A particle in a polyomino of 13 squares with two partitions

A B · ·
C D E ·
F G H I
J K L M

A to M are unit squares. Walls of zero thickness stand between H and I and between H and L. Bound the lowest eigenvalue λ of the continuum −∇² in the lettered region, with ψ = 0 on its walls. How much does λ rise when one square is removed?

Bounds, including those on each rise, are rounded outwards (lower ones down, upper ones up). Gaps and rises come from the printed bounds.

Enlarging the region lowers λ, so the enclosing 4×4 box gives λ ≥ π²(1/16 + 1/16) ≥ 1.233. Rounding it into a disc of the same area 13 also lowers it (Faber–Krahn), so λ ≥ 2.4048²π/13 ≥ 1.397. Along a wall-to-wall chord of length ℓ, the kinetic energy is at least π²/ℓ² per unit probability. Summed over the axis-parallel chords through a point, 1/ℓ² is 1/16 + 1/16 = 1/8 in J and K; 1/16 + 1/9 = 25/144 in C, D, F and G; 1/16 + 1/4 = 5/16 in A, B and M; 1/9 + 1/4 = 13/36 in E and H; 1/16 + 1 = 17/16 in L; 1/4 + 1 = 5/4 in I. So λ ≥ π²/8 ≥ 1.233.

The inscribed 2×4 rectangle ABCDFGJK gives λ ≤ 5π²/16 ≤ 3.085. A better trial state mixes the normalized ground states of two rectangles, each extended by zero: u₁ on ABCDFGJK (2×4, level 3.085) and u₂ on CDEFGH (3×2, level 3.565). Where they overlap, (∫uᵢuⱼ, ∫∇uᵢ·∇uⱼ) is (0.687, 1.18) for u₁u₂. These are rounded to the safe side, and ψ = 10u₁ + 7u₂ has ∫ψ² ≥ 245.18 and ∫|∇ψ|² ≤ 648.385, so λ ≤ 2.645.

Hersch's method gives each shared edge its own number p, and adds p∫ψ² over that edge to the energy on one side and −p∫ψ² on the other, which changes nothing in total. Each square then separates into intervals with these Robin coefficients at their ends (∞ at walls), and λ is at least the lowest square's level. The table gives each interval's two coefficients and its ground state, with rounded constants and coordinates measured within the square, and adds up the exact levels, each rounded down.

square | x ends: ground state | y ends: ground state | level ≥
A | (∞, −0.42): sin(1.25x) | (−0.8, ∞): sin(0.759(1−y)) | 1.551 + 0.576 = 2.127
B | (0.42, ∞): sin(1.80(1−x)) | (−1.35, ∞): sinh(1.06(1−y)) | 3.240 − 1.127 = 2.113
C | (∞, −0.42): sin(1.25x) | (−0.05, 0.8): cos(0.751y + 0.067) | 1.551 + 0.563 = 2.114
D | (0.42, 1.07): cos(1.12x − 0.36) | (−0.04, 1.35): cos(0.926y + 0.043) | 1.256 + 0.857 = 2.113
E | (−1.07, ∞): sinh(0.461(1−x)) | (−0.06, ∞): sin(1.53(1−y)) | −0.213 + 2.345 = 2.132
F | (∞, −0.46): sin(1.21x) | (0.77, 0.05): cos(0.817y − 0.76) | 1.455 + 0.667 = 2.122
G | (0.46, 1.15): cos(1.16x − 0.38) | (0.96, 0.04): cos(0.876y − 0.83) | 1.343 + 0.768 = 2.111
H | (−1.15, ∞): sinh(0.681(1−x)) | (∞, 0.06): sin(1.61y) | −0.464 + 2.585 = 2.121
I | (∞, ∞): sin(πx) | (−2.8, ∞): sinh(2.78(1−y)) | 9.869 − 7.720 = 2.149
J | (∞, −0.46): sin(1.21x) | (∞, −0.77): sin(0.812y) | 1.455 + 0.659 = 2.114
K | (0.46, 2.78): sin(1.41(1−x) + 0.47) | (∞, −0.96): sin(0.345y) | 2.000 + 0.119 = 2.119
L | (−2.78, 2.02): cosh(2.78(1−x) + 0.92) | (∞, ∞): sin(πy) | −7.748 + 9.869 = 2.121
M | (−2.02, ∞): sinh(1.94(1−x)) | (∞, 2.8): sin(2.43y) | −3.756 + 5.892 = 2.136

Hence λ ≥ 2.111, set by G. Subdividing tightens this. Each row below uses the optimal p on its grid for the lower bound, and Rayleigh–Ritz with piecewise biquadratic functions for the upper one. Graded parts grow as 1:3:5:… from both ends.

parts per side | numbers p | functions | lower | upper | gap/upper | time
1 | 16 | 33 | 2.116 | 2.301 | 8.0% | 9 ms
2 equal | 84 | 169 | 2.167 | 2.274 | 4.7% | 30 ms
4 equal | 376 | 753 | 2.205 | 2.262 | 2.5% | 50 ms
8 equal | 1584 | 3169 | 2.228 | 2.257 | 1.3% | 0.3 s
8 graded | 1584 | 3169 | 2.240 | 2.253 | 0.58% | 0.2 s
16 graded | 6496 | 12993 | 2.2478 | 2.2519 | 0.18% | 1.0 s

The certificate's 2.111 closes 84% of the gap between Faber–Krahn's 1.397 and the upper bound 2.2519.

Removing a square can only raise λ. The same method encloses the new level, here for seven of the squares, favouring the well-occupied ones, beside the (uncertified) probability that each held before. Rises are measured from [2.2478, 2.2519].

removed | probability | lower | upper | rise
A | 2.3% | 2.516 | 2.525 | 11% to 13%
B | 3.1% | 2.605 | 2.614 | 15% to 17%
C | 12% | 3.467 | 3.489 | 53% to 56%
D | 26% | 4.210 | 4.228 | 86% to 89%
F | 13% | 3.596 | 3.613 | 59% to 61%
G | 28% | 4.462 | 4.472 | 98% to 99%
H | 4.5% | 2.859 | 2.865 | 26% to 28%